Two qubits with ZZ coupling, and one mode with transverse coupling

With Pauli matrices X, Y, Z and an untruncated oscillator a, in units of a's quantum,
H = 1.5(Z₁ + Z₂) − 0.25Z₁Z₂ + a†a + 0.4(X₁ + X₂)(a + a†).
Bound the ground energy E from below, by sums of squares and by constraints on the ground state's moments.

Bounds are rounded outwards (lower ones down, upper ones up). Gaps and percentages come from the printed numbers.

H is real and commutes with Z₁Z₂(−1)^(a†a) and the relabelling (2 → 1, 1 → 2). A Ritz state with up to 6 quanta gives E ≤ −3.32809568, which is S ≈ 0.0781 below the uncoupled level at −3.250. Dropping the square A†A with A = 0.4(X₁ + X₂) + a leaves −0.32 + 1.5(Z₁ + Z₂) − 0.32X₁X₂ − 0.25Z₁Z₂, so E ≥ −3.5871, a gap of 3.3 S.

Any other squares A†A may be dropped too, if what remains acts on the qubits alone. Letting A combine a, a† and qubit operators of the same symmetry gives −3.32893, closing 99.7% of that gap. Further terms in A, the best pair first, with the runners-up in brackets:
X₁X₂a and X₁X₂a†: −3.328127, 99.99% closed (in their place, the pair with Z₁Z₂a would reach about −3.328167 and that with Y₁Y₂a −3.328221).

Pruned and rounded, such a certificate is H = R + Σ Qᵢⱼvᵢ†vⱼ, with Q positive semidefinite and given by its lower triangle:
v = (X₁ + X₂, i(Y₁ + Y₂), a, a†),
Q = [0.449; −0.435, 0.431; 0.247, −0.157, 0.938; 0.153, −0.157, 0, 0.062].
Expanding reproduces H's terms with oscillators, here up to adjoints and relabelling:
X₁a: 0.247 + 0.153 = 0.4
a†a: 0.938 + 0.062 = 1
iY₁a: 0.157 − 0.157 = 0
What remains is R = −1.822 + 0.63(Z₁ + Z₂) − 0.898X₁X₂ − 0.862Y₁Y₂ − 0.25Z₁Z₂, whose lowest eigenvalue gives E ≥ −3.333. This short version closes 98% of the first gap.

Allowing every A that is linear in the oscillator is the same as minimizing ⟨H⟩ over moments of degree 2 with all ⟨A†A⟩ ≥ 0, and gives −3.3280974. An eigenstate also has ⟨[H, O]⟩ = 0.
A ground state has ⟨O†[H, O]⟩ ≥ 0 as well, since O cannot lower its energy. One case limits the fourth moment:
O = a²: ⟨0.8(X₁a†²a + X₂a†²a) + 2a†²a²⟩ ≤ 0.

In the table O runs over the products whose commutator fits the degree, and ⟨Oᵢ†[H, Oⱼ]⟩ is a positive matrix. A row keeps the bound from a subset of its constraints if that came out higher.
constraints | moments | lower bound | gap/S | time
degree 2: squares | 19 | −3.3280974 | 2.2e-5 | 8 ms
and [H, O] | 19 | −3.32809638 | 9.0e-6 | 9 ms
and O†[H, O] | 19 | −3.32809638 | 9.0e-6 | 20 ms
degree 4: squares alone | 44 | −3.3280974 | 2.2e-5 | 20 ms
and O†[H, O] for O = a² | 44 | −3.32809599 | 4.0e-6 | 20 ms
and [H, O] | 44 | −3.32809583 | 1.9e-6 | 20 ms
and O†[H, O] | 44 | −3.32809571 | 3.8e-7 | 50 ms
Squares of degree 4 alone gain nothing, as their quartic terms cannot cancel. The solver's residuals are bounded with the ground state's ‖aᵏψ‖ ≤ 0.8ᵏ, which follows from taking those powers for O. Maximizing ⟨H⟩ under the last row's constraints gives E ≤ −3.3280956 with no trial state.

With ⟨H⟩ held below the Ritz bound, the sixth row encloses these moments of the equal mixture of ground states:
moment | first row's optimum (uncertified) | proved
⟨Z₁⟩ | −0.980 | [−0.9805, −0.9804]
⟨Z₁Z₂⟩ | 0.962 | [0.9624, 0.9625]
⟨X₁a⟩ | −0.108 | [−0.1078, −0.1077]
⟨a²⟩ | 0.086 | [0.0861, 0.0862]
⟨a†a⟩ | 0.026 | [0.0262, 0.0263]